Building a superpotential for a Cornell potential with a softened coupling for bottom–charm mesons, one function at a time

In the continuum in three dimensions, H = −0.4∇² + V(r), in GeV and GeV⁻¹, for a reduced mass of 1.25, with V(r) = −0.6(1 − e^(−4r))/r + 0.16r. Bound the lowest level E with ℓ = 2 and with ℓ = 4 by factorizing H. Errors are relative to the kinetic energy.

Bounds are rounded outwards (lower ones down, upper ones up). Errors come from the printed numbers, unless stated otherwise.

For ℓ = 2 and any φ(r), let A = d/dr − 3/r + φ. On reduced radial functions H = 0.4A†A + L, where L = V + 0.4(φ′ + 6φ/r − φ²), so E ≥ inf L (Barta), as A†A ≥ 0. If the solution of Au = 0 has a finite norm and energy, it gives the upper bound ⟨L⟩. Maximizing inf L is a convex problem. Of 32 candidate terms, each step adds the one that does best and can be rounded and proved in interval arithmetic, with near ties going to the shorter formula. A few of the others, picked by rank, are compared with it, using unrounded and uncertified optima. The tables give each step's bounds, L at a few radii, and the time to round and prove the lower bound. Errors are measured from the middle of the node count's interval.

1. Alone, √r leaves an error of 2.5%. Using √(1 + r) instead would make it 2.4 times as large, and using a constant instead would make it 7.3 times as large. With φ = 0.51√r, L = −0.6/r + 1.326/√r + 0.05596r + 0.6e^(−4r)/r ≥ 0.7327, tightest at r ≈ 3.3. Here u = r³ exp(−0.34r^(3/2)).
2. Adding r e^(−0.5r) removes 93% of the error. That gain would be 89% as large with r/(4 + r²), under 1% with 1/(5 + r) and under 1% with 1/r. With φ = 0.546√r − 0.097r e^(−0.5r), L = −0.6/r + 1.4196/√r + 0.0407536r − 0.2716e^(−0.5r) + 0.0194r e^(−0.5r) + 0.0423696r^(3/2) e^(−0.5r) − 0.0037636r²e^(−r) + 0.6e^(−4r)/r ≥ 0.74132, tightest at r ≈ 3.9. Here u = r³ exp(−0.364r^(3/2) − 0.388e^(−0.5r) − 0.194r e^(−0.5r)).
3. Adding r e^(−0.01r²) removes 65% of the error. That gain would be 94% as large with r e^(−0.2r), 42% with 1/(2 + r) and 36% with a constant. With φ = 0.58√r − 0.119r e^(−0.5r) − 0.01591r e^(−0.01r²), φ′ = 0.29/√r + 0.0595(r − 2)e^(−0.5r) + 0.0003182(r² − 50)e^(−0.01r²) and L ≥ 0.74174, tightest at r ≈ 2.3 and 4.5.
4. Adding r/√(100 + r²) removes 72% of the error. That gain would be 48% as large with r/(1 + r²). With φ = 0.537√r − 0.0855r e^(−0.5r) − 0.0213r e^(−0.01r²) + 0.23165r/√(100 + r²), φ′ = 0.2685/√r + 0.04275(r − 2)e^(−0.5r) + 0.000426(r² − 50)e^(−0.01r²) + 23.165/(100 + r²)^(3/2) and L ≥ 0.741901, tightest at r ≈ 2.2 and 4.0.
5. Adding e^(−r) removes 66% of the error. That gain would be 99.9% as large with r/√(4 + r²). With φ = 0.46√r − 0.0336r e^(−0.5r) − 0.022r e^(−0.01r²) + 0.57608r/√(100 + r²) + 0.034e^(−r), φ′ = 0.23/√r + 0.0168(r − 2)e^(−0.5r) + 0.00044(r² − 50)e^(−0.01r²) + 57.608/(100 + r²)^(3/2) − 0.034e^(−r) and L ≥ 0.741942, tightest at r ≈ 2.8 and 4.8.

A validated node count gives 0.741963558 < E < 0.741963560, with a kinetic energy near 0.374.
step | lower | error | upper | error | L(1) | L(2.4) | L(3.4) | L(4.6) | L(7) | time
1 | 0.7327 | 2.5% | 0.74227 | 0.082% | 0.7929 | 0.7403 | 0.7329 | 0.7452 | 0.8072 | 10 ms
2 | 0.74132 | 0.17% | 0.7419691 | 0.0015% | 0.74269 | 0.74187 | 0.74148 | 0.74175 | 0.7555 | 40 ms
3 | 0.74174 | 0.060% | 0.74196401 | 0.00012% | 0.75050 | 0.74175 | 0.74190 | 0.74175 | 0.74499 | 50 ms
4 | 0.741901 | 0.017% | 0.741963639 | 0.000021% | 0.74302 | 0.741903 | 0.741918 | 0.741944 | 0.74332 | 0.1 s
5 | 0.741942 | 0.0058% | 0.741963595 | 9.6×10⁻⁶% | 0.74335 | 0.741953 | 0.741951 | 0.741943 | 0.742036 | 0.2 s

Refitting without one term multiplies the final unrounded error by 5.0 (√r), 1.3 (r e^(−0.5r)), 6.5 (r e^(−0.01r²)), 10 (r/√(100 + r²)) and 3.0 (e^(−r)). At step 5 the dual optimum (uncertified), the lowest-energy distribution that these terms can't rule out, puts probabilities 0.054, 0.579, 0.365 and 0.002 at r ≈ 1.42, 2.86, 4.76 and 9.14. Its ⟨r⟩ ≈ 3.49 and ⟨V⟩ ≈ 0.368 compare with the true 3.49 and 0.368.

For ℓ = 4, L = V + 0.4(φ′ + 10φ/r − φ²).

1. Alone, √r leaves an error of 3.0%. Using √(1 + r) instead would make it 1.6 times as large, and using r/√(1 + r²) instead would make it 4.0 times as large. With φ = 0.48√r, L = −0.6/r + 2.016/√r + 0.06784r + 0.6e^(−4r)/r ≥ 1.12, tightest at r ≈ 4.9. Here u = r⁵ exp(−0.32r^(3/2)).
2. Adding r/(400 + r²) removes 96% of the error. That gain would be 99% as large with r/√(400 + r²). With φ = 0.295√r + 35r/(400 + r²), L = −0.6/r + 1.239/√r + 0.12519r + 154/(400 + r²) − 8.26r^(3/2)/(400 + r²) − 518r²/(400 + r²)² + 0.6e^(−4r)/r ≥ 1.13339, tightest at r ≈ 5.2. Here u = r⁵ (400 + r²)^(−35/2) exp(−59r^(3/2)/300).
3. Adding r/√(400 + r²) removes 73% of the error. That gain would be 85% as large with r e^(−0.2r). With φ = 0.298√r + 22r/(400 + r²) + 0.6056r/√(400 + r²), L = −0.6/r + 1.2516/√r + 0.1244784r + 2.66464/√(400 + r²) − 0.14437504r^(3/2)/√(400 + r²) + 96.8/(400 + r²) − 5.2448r^(3/2)/(400 + r²) − 0.146700544r²/(400 + r²) − 10.9008r²/(400 + r²)^(3/2) − 211.2r²/(400 + r²)² + 0.6e^(−4r)/r ≥ 1.13382, tightest at r ≈ 3.9 and 6.2.

A validated node count gives 1.133980718 < E < 1.133980719, with a kinetic energy near 0.463.
step | lower | error | upper | error | L(2) | L(3.8) | L(4.9) | L(6.2) | L(8) | time
1 | 1.12 | 3.0% | 1.13462 | 0.14% | 1.261 | 1.134 | 1.121 | 1.133 | 1.180 | 9 ms
2 | 1.13339 | 0.13% | 1.1339856 | 0.0011% | 1.13725 | 1.13382 | 1.13343 | 1.13382 | 1.13968 | 30 ms
3 | 1.13382 | 0.035% | 1.13398119 | 0.00010% | 1.13721 | 1.13384 | 1.13391 | 1.13383 | 1.13541 | 0.3 s

At step 3 the dual optimum (uncertified), the lowest-energy distribution that these terms can't rule out, puts probabilities 0.54 and 0.46 at r ≈ 3.89 and 6.27. Its ⟨r⟩ ≈ 4.98 and ⟨V⟩ ≈ 0.670 compare with the true 4.99 and 0.671.

These factorizations alone put the excitation energy between 0.39185 and 0.39204.